Order of two Bloch levels at N in a body-centred cubic lattice with space group I4̄3m

A particle in the infinite continuum has H = −∇² + V, with

V = −1.5 C₁ − 2.5 C₂
C₁ = cos 2x cos y cos z + cyclic
C₂ = sin 2x sin 2y sin 2z

Lengths are in units of a/2π and energies of (2πħ/a)²/2m, for a cube of side a. Reciprocal vectors G = (h, j, l) have integer entries with h + j + l even, and |G|² = h² + j² + l².

At Bloch vector k = (1/2, 1/2, 0), sector A is even under (x, y, z) → (y, x, z), and odd under (−y, −x, z). Sector B is even under (−y, −x, z) and (−x, −y, z). Bound their lowest levels, E_A and E_B, and Δ = E_B − E_A. “+ cyclic” adds the two images, under x → y → z → x, of all the terms before it in its sum.

Bounds are rounded outwards (lower ones down, upper ones up), and each term in a sum's upper bound is rounded up. Percentages, and bounds on Δ for this V, come from the printed numbers.

Term by term V ≥ −(1.5×3 + 2.5×1) = −7, and subdividing the cell proves V ≥ v = −4.51.

Sector A has symmetrized waves of kinetic energy 0.5, 2.5, 3.5, …, of which ten are needed.

function | kinetic energy t | mean square
f₁ = sin(x/2 + y/2) | 0.5 | 1/2
f₂ = sin(3x/2 + y/2) cos z + sin(x/2 + 3y/2) cos z | 3.5 | 1/2
f₃ = sin(x/2 + y/2) cos 2z | 4.5 | 1/4
f₄ = sin(3x/2 − y/2) cos 2z − sin(x/2 − 3y/2) cos 2z | 6.5 | 1/2
f₅ = sin(5x/2 − y/2) cos z − sin(x/2 − 5y/2) cos z | 7.5 | 1/2
f₆ = sin(3x/2 + 3y/2) sin 2z | 8.5 | 1/4
f₇ = sin(3x/2 + 3y/2) cos 2z | 8.5 | 1/4
f₈ = sin(5x/2 + 3y/2) cos z + sin(3x/2 + 5y/2) cos z | 9.5 | 1/2
f₉ = sin(5x/2 − 3y/2) sin 2z − sin(3x/2 − 5y/2) sin 2z | 12.5 | 1/2
f₁₀ = sin(5x/2 + 5y/2) sin 2z | 16.5 | 1/4

C₁f₁ = −(1/4) f₂ − (1/4) f₃ + (1/4) f₄ + (1/4) f₅ + (1/4) f₇ + (1/4) f₈
C₂f₁ = (1/4) f₆ + (1/4) f₉ − (1/4) f₁₀
Vf₁ = 0.375 f₂ + 0.375 f₃ − 0.375 f₄ − 0.375 f₅ − 0.625 f₆ − 0.375 f₇ − 0.375 f₈ − 0.625 f₉ + 0.625 f₁₀

So f₁ has energy θ = 0.5, and squared couplings (after normalization) w₂ = 0.375² = 0.140625, w₃ = 0.375²/2 = 0.0703125, w₄ = 0.375² = 0.140625, w₅ = 0.375² = 0.140625, w₆ = 0.625²/2 = 0.1953125, w₇ = 0.375²/2 = 0.0703125, w₈ = 0.375² = 0.140625, w₉ = 0.625² = 0.390625 and w₁₀ = 0.625²/2 = 0.1953125. W = V − v is nonnegative with mean 4.51 in f₁, so Cauchy–Schwarz gives W ≥ |Wf₁⟩⟨Wf₁|/⟨f₁, Wf₁⟩ (Aronszajn). This rank-one term lifts the lowest level of −∇² + v from −4.01 to at least E, for any E between that and the next level, −2.01, at which Σ w/(t + v − E) ≤ 4.51²/(E + 4.01) − 4.51. At E = −2.02 the left side is 0.140625/1.01 + 0.0703125/2.01 + 0.140625/4.01 + 0.140625/5.01 + 0.265625/6.01 + 0.140625/7.01 + 0.390625/10.01 + 0.1953125/14.01 ≤ 0.140 + 0.035 + 0.036 + 0.029 + 0.045 + 0.021 + 0.040 + 0.014 = 0.360 and the right is at least 5.711, so E_A ≥ −2.02. V averages −0.1875 in f₂, so f₁ + u f₂ has energy (0.5 + 0.75 u + 3.3125 u²)/(1 + u²), and u = −0.13 gives E_A ≤ 0.46.

Sector B starts at t = 0.5, 1.5, 1.5, …, of which eleven are needed.

function | t | mean square
g₁ = cos(x/2 + y/2) | 0.5 | 1/2
g₂ = cos(3x/2 + y/2) cos z + cos(x/2 + 3y/2) cos z | 3.5 | 1/2
g₃ = cos(x/2 + y/2) cos 2z | 4.5 | 1/4
g₄ = cos(3x/2 − 3y/2) cos z | 5.5 | 1/4
g₅ = cos(3x/2 − y/2) cos 2z + cos(x/2 − 3y/2) cos 2z | 6.5 | 1/2
g₆ = cos(5x/2 − y/2) cos z + cos(x/2 − 5y/2) cos z | 7.5 | 1/2
g₇ = cos(3x/2 + 3y/2) cos 2z | 8.5 | 1/4
g₈ = cos(3x/2 + 3y/2) sin 2z | 8.5 | 1/4
g₉ = cos(5x/2 + 3y/2) cos z + cos(3x/2 + 5y/2) cos z | 9.5 | 1/2
g₁₀ = cos(5x/2 − 3y/2) sin 2z + cos(3x/2 − 5y/2) sin 2z | 12.5 | 1/2
g₁₁ = cos(5x/2 + 5y/2) sin 2z | 16.5 | 1/4

C₁g₁ = (1/4) g₂ + (1/4) g₃ + (1/2) g₄ + (1/4) g₅ + (1/4) g₆ + (1/4) g₇ + (1/4) g₉
C₂g₁ = −(1/4) g₈ + (1/4) g₁₀ − (1/4) g₁₁
Vg₁ = −0.375 g₂ − 0.375 g₃ − 0.75 g₄ − 0.375 g₅ − 0.375 g₆ − 0.375 g₇ + 0.625 g₈ − 0.375 g₉ − 0.625 g₁₀ + 0.625 g₁₁

Here θ = 0.5, and w₂ = 0.375² = 0.140625, w₃ = 0.375²/2 = 0.0703125, w₄ = 0.75²/2 = 0.28125, w₅ = 0.375² = 0.140625, w₆ = 0.375² = 0.140625, w₇ = 0.375²/2 = 0.0703125, w₈ = 0.625²/2 = 0.1953125, w₉ = 0.375² = 0.140625, w₁₀ = 0.625² = 0.390625 and w₁₁ = 0.625²/2 = 0.1953125. Now W has mean 4.51, and E = −3.02 lies between −4.01 and −3.01. The sum is 0.140625/2.01 + 0.0703125/3.01 + 0.28125/4.01 + 0.140625/5.01 + 0.140625/6.01 + 0.265625/7.01 + 0.140625/8.01 + 0.390625/11.01 + 0.1953125/15.01 ≤ 0.070 + 0.024 + 0.071 + 0.029 + 0.024 + 0.038 + 0.018 + 0.036 + 0.014 = 0.324, against 4.51²/0.99 − 4.51 ≥ 16.035, so E_B ≥ −3.02. V averages 0 in g₄, so g₁ + u g₄ has energy (0.5 − 0.75 u + 2.75 u²)/(1 + 0.5 u²), and u = 0.15 gives E_B ≤ 0.45.

So far −3.48 ≤ Δ ≤ 2.47, which leaves the order open. Now let P project on a sector's n functions of least kinetic energy, listed above or not. Ritz's upper bound ignores the rest. Schur's lower bound keeps the couplings to them, but lowers V to −4.51 among them. Aronszajn's lowers W = V + 4.51 ≥ 0 to WP(PWP)⁻¹PW, and also bounds the second level, which Temple's inequality needs.

sector | n | Ritz (upper) | Schur | Aronszajn | Temple | (upper − best lower)/splitting | time
A | 1 | 0.50 | −2.02 | −2.02 | no bound | 1687% | 4 ms
A | 4 | 0.46 | −0.23 | −0.17 | no bound | 422% | 4 ms
A | 10 | 0.42 | 0.21 | 0.22 | −0.20 | 134% | 5 ms
A | 25 | 0.323 | 0.303 | 0.303 | 0.207 | 13% | 7 ms
A | 59 | 0.30936 | 0.30861 | 0.30862 | 0.30053 | 0.50% | 19 ms
A | 131 | 0.308772 | 0.308735 | 0.308735 | 0.308067 | 0.025% | 53 ms
A | 221 | 0.30873940 | 0.30873915 | 0.30873915 | 0.30873207 | 0.00017% | 0.1 s
B | 1 | 0.50 | −3.02 | −3.02 | no bound | 2356% | 4 ms
B | 3 | 0.50 | −2.06 | −2.02 | no bound | 1687% | 4 ms
B | 9 | 0.42 | −0.24 | −0.15 | −12.29 | 382% | 5 ms
B | 23 | 0.217 | 0.131 | 0.135 | −1.064 | 55% | 7 ms
B | 55 | 0.1627 | 0.1586 | 0.1587 | 0.0496 | 2.7% | 15 ms
B | 124 | 0.15953 | 0.15932 | 0.15933 | 0.14998 | 0.13% | 50 ms
B | 253 | 0.1593530 | 0.1593518 | 0.1593518 | 0.1592622 | 0.00080% | 0.2 s

Hence −0.14938760 ≤ Δ ≤ −0.14938615, and B is lower. Among all the levels at this k (uncertified), E_A is band 2 and E_B is band 1.

First-order perturbation theory gives Δ = 0, missing the splitting. Second order gives 0.5 − 0.140625/3 − 0.0703125/4 − 0.140625/6 − 0.140625/7 − 0.265625/8 − 0.140625/9 − 0.390625/12 − 0.1953125/16 ≈ 0.2984 for A, which is provably too low, by about 6.9% of |Δ|. For B it gives 0.5 − 0.140625/3 − 0.0703125/4 − 0.28125/5 − 0.140625/6 − 0.140625/7 − 0.265625/8 − 0.140625/9 − 0.390625/12 − 0.1953125/16 ≈ 0.2422, which is provably too high, by about 55% of |Δ|.

With λV in place of V, the two unrounded second-order sums predict Δ ≈ −0.05625 λ².

λ | predicted | certified Δ
−1 | −0.0563 | [−0.0286, −0.0285]
0.25 | −0.00352 | [−0.00427, −0.00426]
0.5 | −0.0141 | [−0.0213, −0.0212]
1 | −0.0563 | [−0.150, −0.149]
2 | −0.225 | [−1.27, −1.26]
4 | −0.900 | [−4.80, −4.78]